Order of two Bloch levels at k = (1/2, 1/2, 0) in a body-centred tetragonal lattice with space group I4₁/amd

A particle in the infinite continuum has H = −∇² + V, with

V = −0.5 C₁ + 0.8 C₂
C₁ = cos x cos z − sin y sin z
C₂ = cos x sin y sin 2z

The coordinates are the phases bᵢ·r of the conventional cell's reciprocal basis, so ∇² = ∂x² + ∂y² + 0.25∂z², with energies in units of ħ²b₁²/2m. Reciprocal vectors G = (h, j, l) have integer entries with h + j + l even, and |G|² = h² + j² + 0.25l².

At Bloch vector k = (1/2, 1/2, 0), sector A is even under (x, y, z) → (−x, −y, −z), and odd under (−y + π/2, −x + 3π/2, z + π/2). Sector B is even under (−x, −y + π, z), and odd under (−y + π/2, −x + π/2, −z + 3π/2). Bound their lowest levels, E_A and E_B, and Δ = E_B − E_A.

Bounds are rounded outwards (lower ones down, upper ones up). Percentages, and bounds on Δ for this V, come from the printed numbers.

Term by term V ≥ −(0.5×2 + 0.8×1) = −1.8, and subdividing the cell proves V ≥ v = −1.51.

Sector A has symmetrized waves of kinetic energy 0.5, 0.75, 1.5, …, of which 13 are needed.

function | kinetic energy t | mean square
f₁ = cos(x/2 + y/2) | 0.5 | 1/2
f₂ = cos(x/2 − y/2 − z) | 0.75 | 1/2
f₃ = sin(x/2 + y/2) sin 2z | 1.5 | 1/4
f₄ = cos(3x/2 − y/2) − cos(x/2 − 3y/2) | 2.5 | 1
f₅ = cos(3x/2 + y/2 + z) − cos(x/2 + 3y/2 − z) | 2.75 | 1
f₆ = cos(3x/2 + y/2 − z) + cos(x/2 + 3y/2 + z) | 2.75 | 1
f₇ = cos(x/2 − y/2 + 3z) | 2.75 | 1/2
f₈ = cos(3x/2 − y/2 + 2z) + cos(x/2 − 3y/2 + 2z) | 3.5 | 1
f₉ = cos(3x/2 − y/2 − 2z) + cos(x/2 − 3y/2 − 2z) | 3.5 | 1
f₁₀ = cos(3x/2 + y/2 − 3z) − cos(x/2 + 3y/2 + 3z) | 4.75 | 1
f₁₁ = cos(3x/2 − 3y/2 + z) | 4.75 | 1/2
f₁₂ = sin(3x/2 + 3y/2) sin 2z | 5.5 | 1/4
f₁₃ = cos(3x/2 − 3y/2 − 3z) | 6.75 | 1/2

C₁f₁ = (1/2) f₂ + (1/4) f₅ + (1/4) f₆
C₂f₁ = (1/4) f₃ + (1/8) f₈ − (1/8) f₉ + (1/4) f₁₂
Vf₁ = −0.25 f₂ + 0.2 f₃ − 0.125 f₅ − 0.125 f₆ + 0.1 f₈ − 0.1 f₉ + 0.2 f₁₂
C₁f₂ = (1/2) f₁ − (1/2) f₃ + (1/4) f₄ + (1/4) f₉
C₂f₂ = −(1/8) f₂ − (1/8) f₅ + (1/8) f₇ + (1/8) f₁₀ + (1/8) f₁₁ − (1/8) f₁₃
Vf₂ = −0.25 f₁ − 0.1 f₂ + 0.25 f₃ − 0.125 f₄ − 0.1 f₅ + 0.1 f₇ − 0.125 f₉ + 0.1 f₁₀ + 0.1 f₁₁ − 0.1 f₁₃

So f₁ has energy θ = 0.5, and squared couplings (after normalization) w₂ = 0.25² = 0.0625, w₃ = 0.2²/2 = 0.02, w₅ = 0.125²×2 = 0.03125, w₆ = 0.125²×2 = 0.03125, w₈ = 0.1²×2 = 0.02, w₉ = 0.1²×2 = 0.02 and w₁₂ = 0.2²/2 = 0.02. Orthogonal to f₁ and f₂, H ≥ t + v ≥ 1.5 − 1.51 = −0.01. So E = −0.15 is a lower bound if the Schur complement of H − E on f₁ and f₂ is nonnegative. Each other function lowers that by at most the product of its couplings over t + v − E, which leaves 1/2 × [[a, b], [b, c]], with
a = 0.65 − 0.02/0.14 − 0.0625/1.39 − 0.04/2.14 − 0.02/4.14 ≥ 0.438
c = 0.8 − 0.03125/0.14 − 0.03125/1.14 − 0.03/1.39 − 0.03125/2.14 − 0.03/3.39 − 0.01/5.39 ≥ 0.502
|b| = |−0.25 − 0.025/0.14 − 0.025/1.39 − 0.025/2.14| ≤ 0.459
As a > 0 and ac ≥ b², E_A ≥ −0.15. From above, f₁ + u f₂ has energy (0.5 − 0.5 u + 0.65 u²)/(1 + u²), and u = 0.74 gives E_A ≤ 0.32.

Sector B starts at t = 0.75, 1.5, 2.5, …, of which 15 are needed.

function | t | mean square
g₁ = cos(x/2 − y/2 + z) − sin(x/2 − y/2 − z) | 0.75 | 1
g₂ = cos(x/2 + y/2) cos 2z + sin(x/2 + y/2) cos 2z | 1.5 | 1/2
g₃ = cos(3x/2 − y/2) − sin(3x/2 − y/2) + cos(x/2 − 3y/2) + sin(x/2 − 3y/2) | 2.5 | 2
g₄ = cos(3x/2 + y/2 + z) + sin(3x/2 + y/2 − z) − sin(x/2 + 3y/2 + z) + cos(x/2 + 3y/2 − z) | 2.75 | 2
g₅ = sin(3x/2 + y/2 + z) + cos(3x/2 + y/2 − z) − cos(x/2 + 3y/2 + z) + sin(x/2 + 3y/2 − z) | 2.75 | 2
g₆ = sin(x/2 − y/2 + 3z) − cos(x/2 − y/2 − 3z) | 2.75 | 1
g₇ = cos(3x/2 − y/2 + 2z) − sin(3x/2 − y/2 − 2z) − cos(x/2 − 3y/2 + 2z) − sin(x/2 − 3y/2 − 2z) | 3.5 | 2
g₈ = cos(x/2 + y/2) sin 4z + sin(x/2 + y/2) sin 4z | 4.5 | 1/2
g₉ = cos(3x/2 + y/2 + 3z) + sin(3x/2 + y/2 − 3z) + sin(x/2 + 3y/2 + 3z) − cos(x/2 + 3y/2 − 3z) | 4.75 | 2
g₁₀ = sin(3x/2 + y/2 + 3z) + cos(3x/2 + y/2 − 3z) + cos(x/2 + 3y/2 + 3z) − sin(x/2 + 3y/2 − 3z) | 4.75 | 2
g₁₁ = sin(3x/2 − 3y/2 + z) + cos(3x/2 − 3y/2 − z) | 4.75 | 1
g₁₂ = cos(3x/2 − y/2 + 4z) − sin(3x/2 − y/2 − 4z) + cos(x/2 − 3y/2 + 4z) + sin(x/2 − 3y/2 − 4z) | 6.5 | 2
g₁₃ = sin(3x/2 − y/2 + 4z) − cos(3x/2 − y/2 − 4z) − sin(x/2 − 3y/2 + 4z) − cos(x/2 − 3y/2 − 4z) | 6.5 | 2
g₁₄ = cos(3x/2 − 3y/2 + 3z) + sin(3x/2 − 3y/2 − 3z) | 6.75 | 1
g₁₅ = cos(3x/2 + 3y/2) sin 4z − sin(3x/2 + 3y/2) sin 4z | 8.5 | 1/2

C₁g₁ = (1/2) g₂ + (1/4) g₃ + (1/4) g₇
C₂g₁ = (1/8) g₁ + (1/8) g₅ + (1/8) g₆ − (1/8) g₉ − (1/8) g₁₁ + (1/8) g₁₄
Vg₁ = 0.1 g₁ − 0.25 g₂ − 0.125 g₃ + 0.1 g₅ + 0.1 g₆ − 0.125 g₇ − 0.1 g₉ − 0.1 g₁₁ + 0.1 g₁₄
C₁g₂ = (1/4) g₁ + (1/8) g₄ + (1/8) g₅ − (1/4) g₆ + (1/8) g₉ + (1/8) g₁₀
C₂g₂ = (1/8) g₈ + (1/16) g₁₂ + (1/16) g₁₃ − (1/8) g₁₅
Vg₂ = −0.125 g₁ − 0.0625 g₄ − 0.0625 g₅ + 0.125 g₆ + 0.1 g₈ − 0.0625 g₉ − 0.0625 g₁₀ + 0.05 g₁₂ + 0.05 g₁₃ − 0.1 g₁₅

Here θ = 0.75 + 0.1 = 0.85, and w₂ = 0.25²/2 = 0.03125, w₃ = 0.125²×2 = 0.03125, w₅ = 0.1²×2 = 0.02, w₆ = 0.1² = 0.01, w₇ = 0.125²×2 = 0.03125, w₉ = 0.1²×2 = 0.02, w₁₁ = 0.1² = 0.01 and w₁₄ = 0.1² = 0.01. Keeping g₁ and g₂, with E = 0.631 below 2.5 − 1.51:
a = 0.219 − 0.03125/0.359 − 0.03/0.609 − 0.03125/1.359 − 0.03/2.609 − 0.01/4.609 ≥ 0.046
c = 0.4345 − 0.03125/0.609 − 0.005/2.359 − 0.015625/2.609 − 0.01/4.359 − 0.005/6.359 ≥ 0.3719
|b| = |−0.125 − 0.0125/2.609| ≤ 0.1298
As a > 0 and ac ≥ b², E_B ≥ 0.631. From above, g₁ + u g₂ has energy (0.85 − 0.25 u + 0.75 u²)/(1 + 0.5 u²), and u = 0.36 gives E_B ≤ 0.806.

So far 0.311 ≤ Δ ≤ 0.956, which already puts A lower. Now let P project on a sector's n functions of least kinetic energy, listed above or not. Ritz's upper bound ignores the rest. Schur's lower bound keeps the couplings to them, but lowers V to −1.51 among them. Aronszajn's lowers W = V + 1.51 ≥ 0 to WP(PWP)⁻¹PW, and also bounds the second level, which Temple's inequality needs.

sector | n | Ritz (upper) | Schur | Aronszajn | Temple | (upper − best lower)/splitting | time
A | 1 | 0.50 | −0.82 | −0.77 | no bound | 231% | 3 ms
A | 3 | 0.28 | 0.13 | 0.15 | −0.19 | 24% | 4 ms
A | 7 | 0.230 | 0.177 | 0.181 | 0.020 | 8.9% | 4 ms
A | 18 | 0.1987 | 0.1967 | 0.1968 | 0.1814 | 0.35% | 5 ms
A | 40 | 0.197148 | 0.197126 | 0.197126 | 0.196744 | 0.0040% | 6 ms
A | 91 | 0.19712832 | 0.19712827 | 0.19712827 | 0.19712681 | 9.1×10⁻⁶% | 14 ms
B | 1 | 0.85 | −0.05 | −0.03 | no bound | 160% | 4 ms
B | 3 | 0.788 | 0.679 | 0.688 | 0.429 | 18% | 4 ms
B | 8 | 0.760 | 0.738 | 0.739 | 0.674 | 3.8% | 4 ms
B | 20 | 0.74615 | 0.74565 | 0.74566 | 0.74174 | 0.089% | 5 ms
B | 49 | 0.7457452 | 0.7457405 | 0.7457406 | 0.7456644 | 0.00084% | 9 ms

Hence 0.54861228 ≤ Δ ≤ 0.54861693, and A is lower. Among all the levels at this k (uncertified), E_A is shared by bands 1 and 2 and E_B is shared by bands 3 and 4.

First-order perturbation theory gives Δ = 0.35. Second order gives 0.5 − 0.0625/0.25 − 0.02/1 − 0.0625/2.25 − 0.04/3 − 0.02/5 ≈ 0.1849 for A, which is provably too low, by about 2.2% of |Δ|. For B it gives 0.85 − 0.03125/0.75 − 0.03125/1.75 − 0.03/2 − 0.03125/2.75 − 0.03/4 − 0.01/6 ≈ 0.7549, which is provably too high, by about 1.7% of |Δ|.

By Hellmann–Feynman, ⟨C⟩ is a level's slope in that term's amplitude. Every term has mean 0 in f₁. The means in the converged states are uncertified, and the last column is proved.

term | mean in state A | in g₁ | in state B | Δ without the term
C₁ | 0.72 | 0 | 0.31 | [0.364, 0.365]
C₂ | −0.19 | 1/8 | 0.05 | [0.369, 0.370]